# Onsager's bound, improved by the squares of the random-phase approximation: 4 electrons in 5 orbitals of carbonyl ylide with its C1–O and O–C3 bonds stretched to 1.80 Å

Carbonyl ylide (C₂H₄O, SMILES C=[O+][CH2-], with its heavy atoms numbered from the left), with its C1–O and O–C3 bonds stretched from 1.29 to 1.80 Å. We keep 4 electrons in 5 localized RHF/def2-SVP orbitals, and freeze the other 20. Filled in the mean field: 1 = σ(C1–O–C3), 2 = p(C1) − p(C3). Empty: 3 = π*(C1–O–C3), 4 = σ*(C1–O), 5 = σ*(O–C3).

H = Σ h_pq E_pq + ½ Σ (pq|rs) (E_pq E_rs − δ_qr E_ps), where E_pq = a†_p↑ a_q↑ + a†_p↓ a_q↓. It is defined by these rounded integrals, in millihartree, with h_pq = h_qp and (pq|rs) = (qp|rs) = (rs|pq). Any others are zero.
h11 = −1717, h22 = −1167, h33 = −1258, h44 = −1233, h55 = −1233, h14 = 42, h15 = 42, h45 = 53
(11|11) = 553, (11|22) = 300, (11|33) = 372, (11|44) = 468, (11|55) = 468, (22|22) = 340, (22|33) = 344, (22|44) = 330, (22|55) = 330, (33|33) = 378, (33|44) = 380, (33|55) = 380, (44|44) = 600, (44|55) = 309, (55|55) = 600
(12|12) = 10, (13|13) = 10, (14|14) = 108, (15|15) = 108, (23|23) = 162, (24|24) = 14, (25|25) = 14, (34|34) = 18, (35|35) = 18, (45|45) = 12
(11|14) = −87, (11|15) = −87, (11|45) = 31, (22|14) = 26, (22|15) = 26, (22|45) = −3, (33|14) = −7, (33|15) = −7, (33|45) = 6, (44|14) = 31, (44|15) = −90, (44|23) = 125, (44|45) = 13, (55|14) = −90, (55|15) = 31, (55|23) = −125, (55|45) = 13
(12|24) = 7, (12|25) = 7, (12|34) = 8, (12|35) = −8, (13|24) = 6, (13|25) = −6, (13|34) = 2, (13|35) = 2, (14|15) = 35, (14|23) = 58, (14|45) = −22, (15|23) = −58, (15|45) = −22, (24|25) = −1, (24|34) = 13, (25|35) = −13, (34|35) = −1

Proved bounds are rounded outwards, the gaps between them come from the printed numbers, and a number after “at most” is rounded up. Means, estimates and other approximate numbers below are rounded one at a time, so a list of them can miss its exact total in the last digit, and one that shows as zero may just be small. The bounds and gains that are used to compare choices come from unrounded coefficients, so a proof with rounded ones can differ from them. Choices that are combined are tuned again together, so their gains do not simply add.

The aim is to bound the lowest energy E of 4 electrons from below, by writing H as nonnegative operators plus a one-electron operator. Write E12 for E_pq with p = 1 and q = 2, n1 = E11, T12 = E12 + E21 and |A|² = A†A.

## The repulsion as a sum of squares

Measure the densities from their mean-field values: δn1 = n1 − 2, δn2 = n2 − 2, δn3 = n3, δn4 = n4 and δn5 = n5. Let X_pq be δn_p for p = q and T_pq for p < q, and W = ½ Σ (pq|rs) X_pq X_rs, summed over p ≤ q and r ≤ s. Then H − W = Σ h_pq E_pq + J − S. Here J is the mean field's Hartree potential less its Hartree energy, and S = ½ Σ (pr|rq) E_pq is the self-interaction:
J = −2986 + 1706 n1 + 1280 n2 + 1432 n3 + 1596 n4 + 1596 n5 − 122 T14 − 122 T15 + 56 T45
S = 394.5 n1 + 270 n2 + 293 n3 + 376 n4 + 376 n5 − 34.5 T14 − 34.5 T15 + 29.5 T45

Completing the square in each X in turn (a Cholesky factorization) writes W as a sum of squares of Hermitian operators, whose weights are all positive: δn1 277, δn2 89, δn3 6.8, δn4 85, δn5 42, T12 5.0, T13 5.0, T14 13, T15 13, T23 26, T24 2.8, T25 2.3, T34 1.7, T35 1.3, T45 2.5. Dropping W, as Onsager did, leaves
H ≥ −2986 − 405.5 n1 − 157 n2 − 119 n3 − 13 n4 − 13 n5 − 45.5 T14 − 45.5 T15 + 79.5 T45
A one-electron operator is least when the lowest eigenvectors of its matrix are filled with two electrons each. Its eigenvalues, rounded down, are −414.2, −157, −119, −92.5 and 75.1, so E ≥ −2986 − 2·414.2 − 2·157 = −4128.4. Here and below, weights and slacks are shown rounded, but the weights' signs and the bounds on the eigenvalues were checked in exact arithmetic.

## A trial state

H is small enough to diagonalize numerically, so we use the ground state and its energy to choose a short trial state, allowing up to seven configurations and 26 determinants in all. For an upper bound, mix these configurations, where |↑02↓0⟩ means a†_1↑ a†_3↑ a†_3↓ a†_4↓ acting on the vacuum, and so on:
φ1 = |22000⟩
φ2 = |20200⟩
φ3 = |02020⟩ + |02002⟩
φ4 = |00220⟩ + |00202⟩
φ5 = |↑02↓0⟩ − |↓02↑0⟩ + |↑020↓⟩ − |↓020↑⟩
φ6 = |↑↓↑↓0⟩ − |↑↓↓↑0⟩ − |↓↑↑↓0⟩ + |↓↑↓↑0⟩ − |↑↓↑0↓⟩ + |↑↓↓0↑⟩ + |↓↑↑0↓⟩ − |↓↑↓0↑⟩
φ7 = |↑20↓0⟩ − |↓20↑0⟩ + |↑200↓⟩ − |↓200↑⟩
The determinant |22000⟩ has the energy −2·1717 − 2·1167 + 553 + 340 + 4·300 − 2·10 = −3695. By the Slater–Condon rules, the lower triangle of ⟨φi|H + 3695|φj⟩ is
φ1: 0
φ2: 162, 144
φ3: 216, 0, 2278
φ4: 0, 216, 324, 2374
φ5: 0, −244, 0, 140, 3164
φ6: −256, −168, −168, −256, −396, 2608
φ7: 0, 0, 384, 0, 648, −552, 2708
Take ψ = 100 φ1 − 65 φ2 − 10 φ3 + 7 φ4 − 5 φ5 + 4 φ6 + 3 φ7. Then ⟨ψ|H + 3695|ψ⟩ = −2008818 and ⟨ψ|ψ⟩ = 14787, so E ≤ −3695 − 2008818/14787 ≤ −3830.8.

## Where the slack is

Dropping W treats every X as if it could stay at zero. But in |22000⟩ a transition density T_ia, from an orbital i to an emptier orbital a, has ⟨T_ia²⟩ = n_i − n_a, so the loss should be near ½ Σ (n_i − n_a)(ia|ia) = 10 + 108 + 108 + 162 + 14 + 14 = 416. The bounds are in fact about 297.6 apart, of which ⟨W⟩ in ψ is 248.0, and 49.5 is the one-electron operator's mean in ψ above its minimum. Rounding accounts for the remaining 0.1.

## Squares that nearly vanish on the ground state

The de-excitation E_ia gives zero on the mean-field state, so a square built around it wastes little. With a little T_ia added, w E_ia + c T_ia = (w + c) E_ia + c E_ai has the form of an annihilation operator of the random-phase approximation. For any C = Σ c_pq X_pq and w > 0,
|w E_ia + C|²/w = w E_ai E_ia + ½ (T_ia C + C T_ia) + C²/w + ½ [E_ai − E_ia, C].
The two middle terms come out of W. The commutator is a one-electron operator, by [E_pq, E_rs] = δ_qr E_ps − δ_ps E_rq. The first term has to be paid for by the gap between the two orbitals' levels, which are the coefficients of n_i and n_a in the bound on H above. The operator E_ai E_ia is at most 2, and vanishes if a is empty or i is full, so for any split w = u + v with u, v ≥ 0,
2u (2 − n_i) + 2v n_a − w E_ai E_ia ≥ 0.
Subtracting this from H raises level i by 2u and lowers level a by 2v. For an estimate take C = c T_ia alone. It uses up the term ½ K T_ia² of W, where K = (ia|ia), when c + c²/w = K/2, and its commutator c (n_a − n_i) then gains c for each electron that i has more than a. The levels meet when 2w + 2c reaches their gap Δ, which gives c = KΔ/(2K + 2Δ).

| excitation i → a | K | Δ | c | w | estimated gain |
| --- | --- | --- | --- | --- | --- |
| 1 → 3 | 10 | 286.5 | 5 | 138 | 10 |
| 1 → 4 | 108 | 392.5 | 42.3 | 154 | 85 |
| 1 → 5 | 108 | 392.5 | 42.3 | 154 | 85 |
| 2 → 3 | 162 | 38 | 15.4 | 4 | 31 |
| 2 → 4 | 14 | 144 | 6.4 | 66 | 13 |
| 2 → 5 | 14 | 144 | 6.4 | 66 | 13 |

Excitations that share an orbital have to share its distance from the Fermi level, so begin with the best set that share none, leaving out any that gains under a tenth as much as the largest. That is 1 → 4 and 2 → 3, for an estimated gain of 116. Once T_ia² is used up, W can stay positive only if its other terms with T_ia go too. So each further X_pq enters C with about (ia|pq)/(1 + 2c/w), less whatever any other squares already take of that coupling. Since all the levels have to fit around one Fermi level, we take w and its split into u and v from a numerical optimization of every coefficient, and then tune them to suit this rule for C.

For 1 → 4 take u = 62 and v = 28:
248 − 124 n1 + 56 n4 − 90 E41E14 ≥ 0
|90 E14 + C14|²/90 ≥ 0, with C14 = 37.6 T14 − 48 δn1 + 14 δn2 − 4 δn3 + 13 δn4 − 45 δn5 + 22 T15 + 26.1 T23 − 12 T45
½ [E41 − E14, C14] = −37.6 n1 + 37.6 n4 − 30.5 T14 + 6 T15 + 11 T45

For 2 → 3 take u = 0 and v = 4:
8 n3 − 4 E32E23 ≥ 0
|4 E23 + C23|²/4 ≥ 0, with C23 = 15 T23 + 3 δn1 − δn2 + 14 δn4 − 11 δn5 + 1.2 T14 − 8 T15 + T45
½ [E32 − E23, C23] = −15 n2 + 15 n3 − 0.5 T23

Subtract all these nonnegative operators from H. An exact Cholesky factorization confirms that what remains of W is still a sum of squares. Its terms in the T_ia² are roughly
5.0 T13² + 0.33 T14² + 33 T15² + 2.2 T23² + 7.0 T24² + 7.0 T25²
Dropping it leaves
H ≥ −3234 − 243.9 n1 − 142 n2 − 142 n3 − 106.6 n4 − 13 n5 − 15 T14 − 51.5 T15 + 0.5 T23 + 68.5 T45
Its eigenvalues, rounded down, are −254.9, −142.5, −141.8, −141.5 and 33.1, so E ≥ −3234 − 2·254.9 − 2·142.5 = −4028.8.

The lower bound is at most 198.0 below the upper bound. Evaluating each nonnegative part in ψ shows where that slack lies.

| part | slack |
| --- | --- |
| the bound on E41E14 | 6.0 |
| the square for 1 → 4 | 25.2 |
| the bound on E32E23 | 2.4 |
| the square for 2 → 3 | 34.0 |
| what remains of W | 106.6 |
| the one-electron part | 23.7 |
| rounding of the total and of the rows above | 0.1 |

## What to add next

- A square for another excitation takes its exchange integral out of W, but competes for the same gaps.
- The bound on E_ai E_ia is loose when both electrons have moved from i to a. Squares of pair operators can put that slack to use. A plain square leaves a loss of K − 2c = K²/(K + Δ), which is roughly twice the pair's true correlation energy, so they should win back about half of that.
- Any sum q of the δn is an integer, so q(q + 1) ≥ 0 and q(q − 1) ≥ 0. Subtracting a multiple of the first spends some of W to lower those orbitals' levels, and of the second to raise them, which can leave more room for u and v.
- A leftover term in T_ia lets the one-electron part mix i and a without paying any repulsion. Centring the squares on another density adds that density's potential, which can cancel the term.

With every coefficient optimized numerically, the inequalities used so far would give about −4027.2. The table has a selection of candidates. The last column is how much each candidate would add to that, optimized in the same way (computed, not proved).

| candidate | evidence | gain |
| --- | --- | --- |
| a square for 1 → 3 | what remains of W's T13² term is 7 in ψ, and level 3 is now 102 above level 1 | 4.0 |
| a square for 1 → 5 | what remains of W's T15² term is 52 in ψ, and level 5 is now 231 above level 1 | 68.8 |
| a square for 2 → 4 | what remains of W's T24² term is 10 in ψ, and level 4 is now 35 above level 2 | 1.6 |
| a square for 2 → 5 | what remains of W's T25² term is 10 in ψ, and level 5 is now 129 above level 2 | 2.3 |
| pair squares for 1 → 4 | ½ K²/(K + Δ) ≈ 11.7 | 9.0 |
| pair squares for 2 → 3 | ½ K²/(K + Δ) ≈ 65.6 | 2.9 |
| a downward shift of levels 2 and 3 | now at −142 and −142 | 2.6 |
| an upward shift of levels 2 and 3 | now at −142 and −142 | 0.0 |
| new centres | T15 has the coefficient −52, and level 5 is now 231 above level 1 | 14.0 |

Go through the best candidates in order of gain, keeping each that still adds enough to those already kept, up to three now and two more in a second and last round. What counts as enough is set afresh in each round, from its best gain and the distance to the upper bound. Take a square for 1 → 5 and new centres, for a bound of about −3946.4.

After that the others would add: a square for 1 → 3, 3.1; a square for 2 → 4, 3.3; a square for 2 → 5, 3.3; pair squares for 1 → 4, 10.6; pair squares for 2 → 3, 3.9; a downward shift of levels 2 and 3, 3.1; an upward shift of levels 2 and 3, 0.0. None of these is much more than a tenth of the distance to the upper bound, so stop there.

## The improved proof

Start again from Onsager's form of H, with new weights and with operators D in place of the C. The weights are found as before, and the D follow the same rule as the C. With that rule and the rounding, the proof can fall short of the optimized bound.

For 1 → 4 take u = 48 and v = 21:
192 − 96 n1 + 42 n4 − 69 E41E14 ≥ 0
|69 E14 + D14|²/69 ≥ 0, with D14 = 34.5 T14 − 38 δn1 + 11 δn2 − 3 δn3 + 17 δn4 − 43 δn5 + 9.1 T15 + 25.1 T23 − 10 T45
½ [E41 − E14, D14] = −34.5 n1 + 34.5 n4 − 27.5 T14 + 5 T15 + 4.55 T45

For 2 → 3 take u = 0 and v = 6:
12 n3 − 6 E32E23 ≥ 0
|6 E23 + D23|²/6 ≥ 0, with D23 = 16.5 T23 + 13 δn4 − 13 δn5 + 2.2 T14 − 2.2 T15
½ [E32 − E23, D23] = −16.5 n2 + 16.5 n3

For 1 → 5 take u = 48 and v = 22:
192 − 96 n1 + 44 n5 − 70 E51E15 ≥ 0
|70 E15 + D15|²/70 ≥ 0, with D15 = 34.6 T15 − 39 δn1 + 12 δn2 − 3 δn3 − 43 δn4 + 17 δn5 + 9.2 T14 − 25.3 T23 − 10 T45
½ [E51 − E15, D15] = −34.6 n1 + 34.6 n5 + 5 T14 − 28 T15 + 4.6 T45

To recentre, replace each X by X − x in the D and in what remains of W, and each E_ia in its square by E_ia − x_ia/2. These squares stay nonnegative, and the commutators don't change. The x are tuned numerically along with the weights, and x_ia tends to have the opposite sign to the leftover coefficient of T_ia:
−0.14 for δn1, −0.62 for δn2, 0.5 for δn3, 0.14 for δn4, 0.14 for δn5, 0.14 for T14, 0.14 for T15, −0.22 for T45
The old squares minus the new ones is linear in the X, and joins the one-electron part. It is Σ (pq|rs) x_pq (X_rs − ½ x_rs) + ½ Σ w x_ia (T_ia − ½ x_ia). That comes to
−90.5385 + 22.44 n1 + 19.54 n2 + 26.76 n3 + 36.02 n4 + 36.02 n5 + 13.99 T14 + 14.06 T15 − 4.64 T45

Subtract all these nonnegative operators from H. An exact Cholesky factorization confirms that what remains of W is still a sum of squares. Its terms in the T_ia² are roughly
5.0 T13² + 0.23 T14² + 0.29 T15² + 0.85 T23² + 7.0 T24² + 7.0 T25²
Dropping it leaves
H ≥ −3460.5385 − 121.96 n1 − 120.96 n2 − 120.74 n3 − 53.48 n4 − 55.58 n5 − 9.01 T14 − 8.44 T15 + 65.71 T45
Its eigenvalues, rounded down, are −123.2, −121, −120.8, −120.3 and 12.3, so E ≥ −3460.5385 − 2·123.2 − 2·121 = −3948.9385.

The lower bound is at most 118.2 below the upper bound. Evaluating each nonnegative part in ψ shows where that slack lies.

| part | slack |
| --- | --- |
| the bound on E41E14 | 4.6 |
| the square for 1 → 4 | 22.0 |
| the bound on E32E23 | 3.7 |
| the square for 2 → 3 | 7.5 |
| the bound on E51E15 | 4.7 |
| the square for 1 → 5 | 22.0 |
| what remains of W | 49.6 |
| the one-electron part | 4.0 |
| rounding of the total and of the rows above | 0.1 |

## Result

So, rounding outwards, −3949.0 ≤ E ≤ −3830.8 is proved for this Hamiltonian. The window is 118.2 millihartree wide, against the 135.8 by which the upper bound lies below the mean-field determinant. Diagonalizing in floating point gives E ≈ −3832.3, which isn't part of the proof.

# The same method for the π electrons of the molecule O=C1OO1

The molecule CO₃ (SMILES O=C1OO1, with its heavy atoms numbered from the left). Bond lengths in Å: O1–C 1.16. We keep 6 electrons in 4 localized RHF/6-31G orbitals, and freeze the other 24. Filled in the mean field: 1 = p(O3), 2 = p(O4), 3 = π(O1–C). Empty: 4 = π*(O1–C).

H = Σ h_pq E_pq + ½ Σ (pq|rs) (E_pq E_rs − δ_qr E_ps), where E_pq = a†_p↑ a_q↑ + a†_p↓ a_q↓. It is defined by these rounded integrals, in millihartree, with h_pq = h_qp and (pq|rs) = (qp|rs) = (rs|pq). Any others are zero.
h11 = −2606, h22 = −2606, h33 = −2293, h44 = −2054, h12 = −88, h13 = −84, h14 = −22, h23 = −84, h24 = −22, h34 = 137
(11|11) = 773, (11|22) = 329, (11|33) = 260, (11|44) = 350, (22|22) = 773, (22|33) = 260, (22|44) = 350, (33|33) = 613, (33|44) = 525, (44|44) = 552
(12|12) = 3, (13|13) = 6, (14|14) = 38, (23|23) = 6, (24|24) = 38, (34|34) = 153
(11|12) = −13, (11|13) = 2, (11|14) = 105, (11|23) = 13, (11|24) = −6, (11|34) = −61, (22|12) = −13, (22|13) = 13, (22|14) = −6, (22|23) = 2, (22|24) = 105, (22|34) = −61, (33|12) = 11, (33|13) = −11, (33|14) = −52, (33|23) = −11, (33|24) = −52, (33|34) = 99, (44|12) = 10, (44|13) = 10, (44|14) = −42, (44|23) = 10, (44|24) = −42, (44|34) = −17
(12|13) = 1, (12|14) = −6, (12|23) = 1, (12|24) = −6, (12|34) = −1, (13|14) = −4, (13|23) = 5, (13|24) = −1, (13|34) = −27, (14|23) = −1, (14|24) = 8, (14|34) = −3, (23|24) = −4, (23|34) = −27, (24|34) = −3

The aim is to bound the lowest energy E of 6 electrons from below, by writing H as nonnegative operators plus a one-electron operator.

## The repulsion as a sum of squares

Measure the densities from their mean-field values: δn1 = n1 − 2, δn2 = n2 − 2, δn3 = n3 − 2 and δn4 = n4. Then H − W = Σ h_pq E_pq + J − S.
J = −7714 + 2724 n1 + 2724 n2 + 2266 n3 + 2450 n4 − 30 T12 + 8 T13 + 94 T14 + 8 T23 + 94 T24 − 46 T34
S = 410 n1 + 410 n2 + 389 n3 + 390.5 n4 − 6.5 T12 − 5.5 T13 + 15 T14 − 5.5 T23 + 15 T24 + 37 T34

Completing the square in each X in turn (a Cholesky factorization) writes W as a sum of squares of Hermitian operators, whose weights are all positive: δn1 387, δn2 316, δn3 245, δn4 33, T12 0.80, T13 0.71, T14 1.1, T23 0.52, T24 1.0, T34 3.6. Dropping W, as Onsager did, leaves
H ≥ −7714 − 292 n1 − 292 n2 − 416 n3 + 5.5 n4 − 111.5 T12 − 70.5 T13 + 57 T14 − 70.5 T23 + 57 T24 + 54 T34
Its eigenvalues, rounded down, are −526.6, −311.2, −180.5 and 23.6, so E ≥ −7714 − 2·526.6 − 2·311.2 − 2·180.5 = −9750.6.

## A trial state

H is small enough to diagonalize numerically, so we use the ground state and its energy to choose a short trial state, allowing up to seven configurations and 26 determinants in all. For an upper bound, mix these configurations, where |22↑↓⟩ means a†_1↑ a†_1↓ a†_2↑ a†_2↓ a†_3↑ a†_4↓ acting on the vacuum, and so on:
φ1 = |2220⟩
φ2 = |2202⟩
φ3 = |2022⟩ + |0222⟩
φ4 = |22↑↓⟩ − |22↓↑⟩
The determinant |2220⟩ has the energy −2·2606 − 2·2606 − 2·2293 + 773 + 773 + 613 + 4·329 + 4·260 + 4·260 − 2·3 − 2·6 − 2·6 = −9485. By the Slater–Condon rules, the lower triangle of ⟨φi|H + 9485|φj⟩ is
φ1: 0
φ2: 153, 1009
φ3: 76, 12, 3332
φ4: 0, −232, 16, 1200
Take ψ = 50 φ1 − 8 φ2 − φ3 − φ4. Then ⟨ψ|H + 9485|ψ⟩ = −64380 and ⟨ψ|ψ⟩ = 2568, so E ≤ −9485 − 64380/2568 ≤ −9510.0.

## Where the slack is

Dropping W treats every X as if it could stay at zero. But in |2220⟩ a transition density T_ia, from an orbital i to an emptier orbital a, has ⟨T_ia²⟩ = n_i − n_a, so the loss should be near ½ Σ (n_i − n_a)(ia|ia) = 38 + 38 + 153 = 229. The bounds are in fact about 240.6 apart, of which ⟨W⟩ in ψ is 185.7, and 54.9 is the one-electron operator's mean in ψ above its minimum.

## Squares that nearly vanish on the ground state

| excitation i → a | K | Δ | c | w | estimated gain |
| --- | --- | --- | --- | --- | --- |
| 1 → 4 | 38 | 297.5 | 17 | 132 | 34 |
| 2 → 4 | 38 | 297.5 | 17 | 132 | 34 |
| 3 → 4 | 153 | 421.5 | 56 | 155 | 112 |

Excitations that share an orbital have to share its distance from the Fermi level, so begin with the best set that share none, leaving out any that gains under a tenth as much as the largest. That is 3 → 4 alone, for an estimated gain of 112. Once T_ia² is used up, W can stay positive only if its other terms with T_ia go too. So each further X_pq enters C with about (ia|pq)/(1 + 2c/w), less whatever any other squares already take of that coupling.

For 3 → 4 take u = 140 and v = 0:
560 − 280 n3 − 140 E43E34 ≥ 0
|140 E34 + C34|²/140 ≥ 0, with C34 = 54.6 T34 − 34 δn1 − 34 δn2 + 55 δn3 − 10 δn4 − T12 − 15 T13 − 2 T14 − 15 T23 − 2 T24
½ [E43 − E34, C34] = −54.6 n3 + 54.6 n4 + T13 − 7.5 T14 + T23 − 7.5 T24 + 32.5 T34

Subtract all these nonnegative operators from H. An exact Cholesky factorization confirms that what remains of W is still a sum of squares. Its terms in the T_ia² are roughly
19 T14² + 19 T24² + 0.61 T34²
Dropping it leaves
H ≥ −8274 − 292 n1 − 292 n2 − 81.4 n3 − 49.1 n4 − 111.5 T12 − 71.5 T13 + 64.5 T14 − 71.5 T23 + 64.5 T24 + 21.5 T34
Its eigenvalues, rounded down, are −454.3, −180.5, −53.1 and −26.7, so E ≥ −8274 − 2·454.3 − 2·180.5 − 2·53.1 = −9649.8.

The lower bound is at most 139.8 below the upper bound.

| part | slack |
| --- | --- |
| the bound on E43E34 | 7.0 |
| the square for 3 → 4 | 11.7 |
| what remains of W | 75.4 |
| the one-electron part | 45.6 |
| rounding of the total and of the rows above | 0.1 |

## What to add next

With every coefficient optimized numerically, the inequalities used so far would give about −9647.5. The table has a selection of candidates. The last column is how much each candidate would add to that, optimized in the same way (computed, not proved).

| candidate | evidence | gain |
| --- | --- | --- |
| a square for 1 → 4 | what remains of W's T14² term is 35 in ψ, and level 4 is now 243 above level 1 | 33.4 |
| a square for 2 → 4 | what remains of W's T24² term is 35 in ψ, and level 4 is now 243 above level 2 | 33.4 |
| pair squares for 3 → 4 | ½ K²/(K + Δ) ≈ 20.4 | 7.7 |
| a downward shift of levels 3 and 4 | now at −81 and −49 | 0.0 |
| an upward shift of levels 3 and 4 | now at −81 and −49 | 1.6 |
| new centres | T14 has the coefficient 65, and level 4 is now 243 above level 1 | 17.5 |

Take a square for 1 → 4, a square for 2 → 4 and new centres, for a bound of about −9549.6.

After that the others would add: pair squares for 3 → 4, 14.0; a downward shift of levels 3 and 4, 0.0; an upward shift of levels 3 and 4, 4.2.

Take pair squares for 3 → 4 and an upward shift of levels 3 and 4 as well, for a bound of about −9531.2.

## The improved proof

Start again from Onsager's form of H, with new weights and with operators D in place of the C.

With the pair operator P_p = a_p↓ a_p↑, the bound on E_ai E_ia still holds after subtracting 2u |P_i†|² + 2v |P_a|². Put in their place 2u |P_i† + t P_a†|² + 2v |P_a + t P_i|², which nearly vanish if −t is near the amplitude for moving the pair from i to a. Since 2 (P_a†P_i + P_i†P_a) = T_ia² − 2 E_ai E_ia + n_a − n_i, 2|P_i|² ≤ n_i and 2|P_a†|² ≤ 2 − n_a, that gives
2u (2 − n_i) + 2v n_a + ½ s (T_ia² + n_a − n_i) + u t² (2 − n_a) + v t² n_i − w E_ai E_ia ≥ 0,
where s = 2 (u + v) t and w = u + v + s. We round u t² and v t² up.

For 3 → 4 take u = 115, v = 0 and s = 47, so that t ≈ 0.20:
469.8 − 253.5 n3 + 18.6 n4 + 23.5 T34² − 162 E43E34 ≥ 0
|162 E34 + D34|²/162 ≥ 0, with D34 = 42 T34 − 39.4 δn1 − 39.4 δn2 + 64.4 δn3 − 11.8 δn4 − 0.7 T12 − 17.8 T13 − 1.3 T14 − 17.8 T23 − 1.3 T24
½ [E43 − E34, D34] = −42 n3 + 42 n4 + 0.65 T13 − 8.9 T14 + 0.65 T23 − 8.9 T24 + 38.1 T34

For 1 → 4 take u = 86 and v = 0:
344 − 172 n1 − 86 E41E14 ≥ 0
|86 E14 + D14|²/86 ≥ 0, with D14 = 15.9 T14 + 76.6 δn1 − 8.6 δn2 − 35.4 δn3 − 29.3 δn4 − 4.2 T12 − 3.1 T13 − 0.8 T23 + 2.9 T24 − 0.7 T34
½ [E41 − E14, D14] = −15.9 n1 + 15.9 n4 − 1.45 T12 + 0.35 T13 + 52.95 T14 − 2.1 T24 − 1.55 T34

For 2 → 4 take u = 85 and v = 0:
340 − 170 n2 − 85 E42E24 ≥ 0
|85 E24 + D24|²/85 ≥ 0, with D24 = 15.8 T24 − 8.6 δn1 + 76.4 δn2 − 35.3 δn3 − 29.2 δn4 − 4.2 T12 − 0.8 T13 + 2.9 T14 − 3.1 T23 − 0.7 T34
½ [E42 − E24, D24] = −15.8 n2 + 15.8 n4 − 1.45 T12 − 2.1 T14 + 0.35 T23 + 52.8 T24 − 1.55 T34

To shift the levels take
66(δn3 + δn4)(δn3 + δn4 − 1) ≥ 0

To recentre, replace each X by X − x in the D and in what remains of W, and each E_ia in its square by E_ia − x_ia/2. The x are tuned numerically along with the weights, and x_ia tends to have the opposite sign to the leftover coefficient of T_ia:
−0.04 for δn1, −0.04 for δn2, −0.08 for δn3, 0.14 for δn4, −0.06 for T12, 0.04 for T13, −0.06 for T14, 0.1 for T23, −0.06 for T24, −0.04 for T34
The old squares minus the new ones is linear in the X, and joins the one-electron part. It is Σ (pq|rs) x_pq (X_rs − ½ x_rs) + ½ Σ (w − 2s) x_ia (T_ia − ½ x_ia), less 2λ q(x)(q − ½ q(x)) for each shift λ q(q ± 1), where q(x) is q at X = x. That comes to
76.1051 − 17.22 n1 − 17.88 n2 − 4.18 n3 + 5.88 n4 + 2.28 T12 + 3.74 T13 − 10.8 T14 + 3.8 T23 − 10.95 T24 − 16.26 T34

Subtract all these nonnegative operators from H. An exact Cholesky factorization confirms that what remains of W is still a sum of squares. Its terms in the T_ia² are roughly
0.051 T14² + 0.15 T24² + 0.10 T34²
Dropping it leaves
H ≥ −8923.6949 − 121.32 n1 − 124.08 n2 − 58.68 n3 − 14.92 n4 − 106.32 T12 − 67.76 T13 + 4.25 T14 − 67.7 T23 + 4.25 T24 + 2.74 T34
Its eigenvalues, rounded down, are −272.2, −16.8, −15.4 and −14.8, so E ≥ −8923.6949 − 2·272.2 − 2·16.8 − 2·15.4 = −9532.4949.

The lower bound is at most 22.5 below the upper bound.

| part | slack |
| --- | --- |
| the bound on E43E34 | 0.6 |
| the square for 3 → 4 | 4.4 |
| the bound on E41E14 | 0.1 |
| the square for 1 → 4 | 5.5 |
| the bound on E42E24 | 0.1 |
| the square for 2 → 4 | 5.5 |
| 66(δn3 + δn4)(δn3 + δn4 − 1) | 0.1 |
| what remains of W | 3.3 |
| the one-electron part | 2.8 |
| rounding of the total and of the rows above | 0.1 |

## Result

So, rounding outwards, −9532.5 ≤ E ≤ −9510.0 is proved for this Hamiltonian. The window is 22.5 millihartree wide, against the 25 by which the upper bound lies below the mean-field determinant. Diagonalizing in floating point gives E ≈ −9510.7, which isn't part of the proof.